The 4fσ level of LiH³⁺ at R = 12 bohr

An electron in ℝ³ has H = −½Δ − 3/r_A − 1/r_B in atomic units, with A and B fixed 12 apart. In ξ = (r_A+r_B)/12 and η = (r_B−r_A)/12, 4fσ has axial angular momentum m = 0, no node in ξ and 3 nodes in η. We enclose the 4fσ eigenvalue E.

Bounds are rounded outwards (lower ones down, upper ones up). Gaps and percentages come from the printed numbers, unless stated otherwise.

At R = 0 the level is the 4f state of charge 4, at −1/2. 1sσ, 2pσ, 3dσ and 4fσ never cross, so at large R they end at −9/2 (n = 1 on A), −9/8 (n = 2 on A), −1/2 (n = 1 on B) and −1/2 (n = 3 on A) (in a tie B's state is lower, as it feels the larger neighbour), 4fσ with parabolic numbers n₁ = 0, n₂ = 2. The multipole series −1/2 − 1/R − 3/R² − 8/R³ estimates −0.6088, without proof.

With E = −(1/72)p², 2r_Ar_B(H−E) splits into
X = −∂(ξ²−1)∂ + p²(ξ²−1) − 48ξ on ξ > 1 and Y = −∂(1−η²)∂ + p²(1−η²) − 24η on |η| < 1.
Let α be X's lowest eigenvalue, and β Y's fourth. Both grow with p, and they cancel at the p of 4fσ. So any p and λ with α ≥ λ ≥ −β prove E ≥ −(1/72)p², and the reverse inequalities prove the reverse.

For a lower bound take p = 6.67 and λ = −37.7, and put ν = 48/2p = 2400/667 and x = 13.34(ξ−1). Expand in Laguerre functions, f = e^(−x/2) Σ cₖLₖ(x). X is the diagonal 26.68(k+1/2) − ν(ν−1) − 48, plus D†D with D = x d/dx + x/2 − 1733/667. D†D is a sum of squares that link neighbouring k. Dropping the squares that reach k ≥ 2 can only lower X + 37.7. It leaves a diagonal tail ≥ 47.0 and this form, exact in the proof and rounded here:
−6.309c₀² + 20.37c₁² + (2.598c₀ + c₁)².
Gaussian elimination, here and below on the exact form, gives the pivots 0.442 (c₀), 6.09 (c₁). Each negative one counts an eigenvalue under λ, and with no negative pivot, α ≥ −37.7.

On series Σ (2l+1)uₗPₗ(η) of Legendre polynomials, Y − 37.7 has the form Σ [(2l+1)(l²+l−61.7)uₗ² + 24(l+1)(uₗ−uₗ₊₁)² + 44.4889(l+1)(l+2)(uₗ−uₗ₊₂)²/(2l+3)]. Dropping the squares that reach l ≥ 11 leaves a tail ≥ 70.3 and this symmetric 11×11 band matrix:
l | diagonal | to l+1 | to l+2 | pivot
0 | −8.041 | −24 | −29.66 | −8.04
1 | −53.71 | −48 | −53.39 | 17.9
2 | −52.57 | −72 | −76.27 | −34.8
3 | −27.65 | −96 | −98.86 | −118
4 | 38.30 | −120 | −121.3 | 552
5 | 157.9 | −144 | −143.7 | 236
6 | 343.3 | −168 | −166.1 | 241
7 | 606.7 | −192 | −188.4 | 262
8 | 959.9 | −216 | −210.7 | 342
9 | 1182 | −240 | – | 381
10 | 1465 | – | – | 587
With 3 negative pivots, β ≥ 37.7 and E ≥ −(1/72)(6.67)² ≥ −0.618.

For an upper bound keep every square, but set the coefficients with k ≥ 2 or l ≥ 11 to zero, which can only raise α and β. At p = 6.6, λ = −37.5 and ν = 40/11, X + 37.5 gives
−6.887c₀² + 19.51c₁² + (2.636c₀ + c₁)² + (1.636c₁)²,
which is about −1.6 at (c₀, c₁) = (5, −1), so α < −37.5. Y − 37.5 gives Σ [(2l+1)(l²+l−61.5)uₗ² + 24(l+1)(uₗ−uₗ₊₁)² + 43.56(l+1)(l+2)(uₗ−uₗ₊₂)²/(2l+3)]:
l | diagonal | to l+1 | to l+2 | pivot
0 | −8.46 | −24 | −29.04 | −8.46
1 | −54.23 | −48 | −52.27 | 13.9
2 | −53.79 | −72 | −74.67 | −39.4
3 | −29.43 | −96 | −96.8 | −142
4 | 35.97 | −120 | −118.8 | 474
5 | 155.0 | −144 | −140.7 | 220
6 | 339.9 | −168 | −162.6 | 222
7 | 602.7 | −192 | −184.5 | 216
8 | 955.5 | −216 | −206.3 | 168
9 | 1410 | −240 | – | −485
10 | 1979 | – | – | 3408
With 4 negative pivots, β < 37.5 and E < −0.605.

Keeping N Laguerre and L Legendre terms, and tuning p, gives these bounds on E. The spreads are the distances between the two bounds on α, and on β, at the true p.
N | L | α spread | β spread | lower | upper | gap/(−E) | time
0 | 0 | – | – | −12.5 | none | – | 5 ms
2 | 5 | 0.04 | 30 | −1.86 | −0.47 | 227% | 9 ms
2 | 7 | 0.04 | 8 | −0.775 | −0.561 | 35% | 7 ms
2 | 9 | 0.04 | 2 | −0.652 | −0.604 | 7.8% | 8 ms
2 | 11 | 0.04 | 0.1 | −0.6142 | −0.6114 | 0.46% | 8 ms
3 | 13 | 2×10⁻⁵ | 0.002 | −0.611799 | −0.611764 | 0.0057% | 10 ms
3 | 15 | 2×10⁻⁵ | 2×10⁻⁵ | −0.61176834 | −0.61176776 | 9.5×10⁻⁵% | 10 ms
4 | 17 | 4×10⁻⁹ | 6×10⁻⁸ | −0.6117678191 | −0.6117678180 | 1.8×10⁻⁷% | 9 ms
The first row, with no squares, solves 2p + 24/p − 576/p² = 60. With long cuts but one whole group of squares omitted, the bound is −3.55 without p²(1−η²) (480% too low), −1.36 without 24(1−η) (122% too low) and −0.704 without D†D (15% too low). The estimate −0.6088 was 0.49% too high.

Uncertified, the eigenfunctions of X and Y for 4fσ have ⟨ξ⟩ = 1.094, ⟨ξ²⟩ = 1.206, ⟨η⟩ = 0.510 and ⟨η²⟩ = 0.366. So ⟨1/r_A⟩ = (1/6)(1.094 + 0.510)/(1.206 − 0.366) = 0.318, ⟨1/r_B⟩ = (1/6)(1.094 − 0.510)/(1.206 − 0.366) = 0.116. Their unrounded values give ⟨−½Δ⟩ = 0.460 and, by the virial theorem, dE/dR = 0.013.

Changing B's charge at R = 12, cuts that reach a gap of 0.01% before rounding give:
Z_B | p | N | L | E
0 | 4.5 | 3 | 13 | [−0.28127, −0.28124]
0.25 | 4.8 | 3 | 13 | [−0.32415, −0.32413]
0.5 | 5.3 | 3 | 12 | [−0.39107, −0.39102]
0.75 | 6.2 | 3 | 12 | [−0.53399, −0.53397]
1 | 6.6 | 3 | 13 | [−0.61180, −0.61176]
1.25 | 6.8 | 3 | 13 | [−0.64096, −0.64092]
1.5 | 7.0 | 3 | 13 | [−0.67119, −0.67115]